Bound states of a network with five attractive vertices and three leads

The wires are BC, BJ, CE, DL, EH, FG, GH, GI, HK, IJ, KL of length 1; AB, AD, CF of length 2. Half-infinite leads start at A, C and G. A continuous ψ has the energy ∫ψ′² + Σαψ(vertex)², with α = −3 at D, E, H, J and L; α = 0 at A and C; α = 2 at B, F, G, I and K. Count the levels λ = −κ² below the continuum, and bound them.

Bounds on λ and κ are rounded outwards (lower ones down, upper ones up), and for the supersolution κ coth κℓ is rounded down and κ/sinh κℓ up. Percentages and factors come from the printed bounds, and are rounded up.

For given vertex values, named after the vertices, the least energy is approached with ψ linear on the wires and nearly constant on the leads:

A² + 9B²/2 + 5C²/2 − 3D²/2 − E² + 7F²/2 + 5G² + 4I² − J² + 4K² − L² − AB − AD − 2BC − 2BJ − 2CE − CF − 2DL − 2EH − 2FG − 2GH − 2GI − 2HK − 2IJ − 2KL
= (A − B/2 − D/2)² − (7/4)(D + B/7 + 4L/7)² − (E + C + H)² + (7/2)(F − C/7 − 2G/7)² + 4(I − G/4 − J/4)² − (5/4)(J + 4B/5 + G/5)² + 4(K − H/4 − L/4)² − (19/28)(L − 4B/19 + 7H/19)² + (486/95)(B − 95C/486 + 19G/486 − 5H/486)² + (10999/3402)(C − 353G/10999 + 3367H/10999)² + (49530/10999)(G − 10627H/49530)² + (16409/49530)H².

With four negative squares, there are exactly four negative levels.

Cutting every wire at its midpoint lowers all levels, and forcing ψ = 0 at a vertex's neighbours raises the lowest. Either way, each attractive vertex is left at the centre of a star, whose κ solves one equation.

vertex | cut star | pinned star
D | κ[tanh(κ/2) + tanh(κ)] = 3, κ ≤ 1.803 | κ[coth(κ) + coth(2κ)] = 3, κ ≥ 1.4
E, J, L | κ[2 tanh(κ/2)] = 3, κ ≤ 1.981 | κ[2 coth(κ)] = 3, κ ≥ 1.28
H | κ[3 tanh(κ/2)] = 3, κ ≤ 1.544 | unbound: Σ1/ℓ = 3 ≥ 3

So −3.93 ≤ λ₁ ≤ −1.96.

For given vertex values, the least energy plus κ²∫ψ² is a quadratic form. Its matrix Q has the diagonal α + κ×(leads) + Σκ coth κℓ and the off-diagonals −κ/sinh κℓ. At κ = 1.76, (κ coth κℓ, κ/sinh κℓ) is (1.867, 0.625) for ℓ = 1; (1.763, 0.105) for ℓ = 2. Rounded down and applied to (1, 1, 1, 21, 3, 1, 1, 2, 1, 2, 3, 21), Q gives

A: 5.286×1 − 0.105×(1 + 21) = 2.976
B: 7.497×1 − 0.105×1 − 0.625×(1 + 2) = 5.517
C: 7.257×1 − 0.625×(1 + 3) − 0.105×1 = 4.652
D: 0.630×21 − 0.105×1 − 0.625×21 = 0
E: 0.734×3 − 0.625×(1 + 2) = 0.327
F: 5.630×1 − 0.105×1 − 0.625×1 = 4.9
G: 9.361×1 − 0.625×(1 + 2 + 1) = 6.861
H: 2.601×2 − 0.625×(3 + 1 + 3) = 0.827
I: 5.734×1 − 0.625×(1 + 2) = 3.859
J: 0.734×2 − 0.625×(1 + 1) = 0.218
K: 5.734×3 − 0.625×(2 + 21) = 2.827
L: 0.734×21 − 0.625×(21 + 3) = 0.414

Such a positive vector with no negative row (a supersolution) makes Q positive semidefinite, so λ₁ ≥ −3.0976. In general Q has one negative pivot for each level below −κ². Take the pivots from A to L.

At κ = 1.75 they are 5.26, 7.47, 7.17, 0.610, 0.663, 5.61, 9.26, 1.94, 5.67, 0.596, 5.52, 0.0019, and at 1.749 the negative one is L's −0.0024, so −3.0625 ≤ λ₁ ≤ −3.0590.
At κ = 1.517 they are 4.57, 6.86, 6.31, 0.190, 0.263, 5.19, 8.43, 0.095, 5.25, 0.167, −0.110, 2.29, and at 1.516 the negative ones are K's −1.3 and L's −1.9, so −2.3013 ≤ λ₂ ≤ −2.2982.
At κ = 1.416 they are 4.27, 6.61, 5.95, 0.013, 0.097, 5.01, 8.09, −3.81, 5.12, 0.0013, 5.12, −43.9, and at 1.415 the negative ones are H's −3.9, J's −0.00045 and L's −45, so −2.0051 ≤ λ₃ ≤ −2.0022.
At κ = 0.783 they are 2.49, 5.20, 3.87, −0.996, −0.818, 4.03, 6.17, 1.46, 4.25, −0.962, 3.83, 0.00019, and at 0.782 the negative ones are D's −1.0, E's −0.82, J's −0.96 and L's −0.0018, so −0.6131 ≤ λ₄ ≤ −0.6115.

Against those upper bounds, κ² of the deepest cut stars overstates the binding energies by at most 29%, 71%, 97% and a factor of 5.4, and the supersolution, with κ set just above the numerical ground state's, overstates the first by at most 1.3%.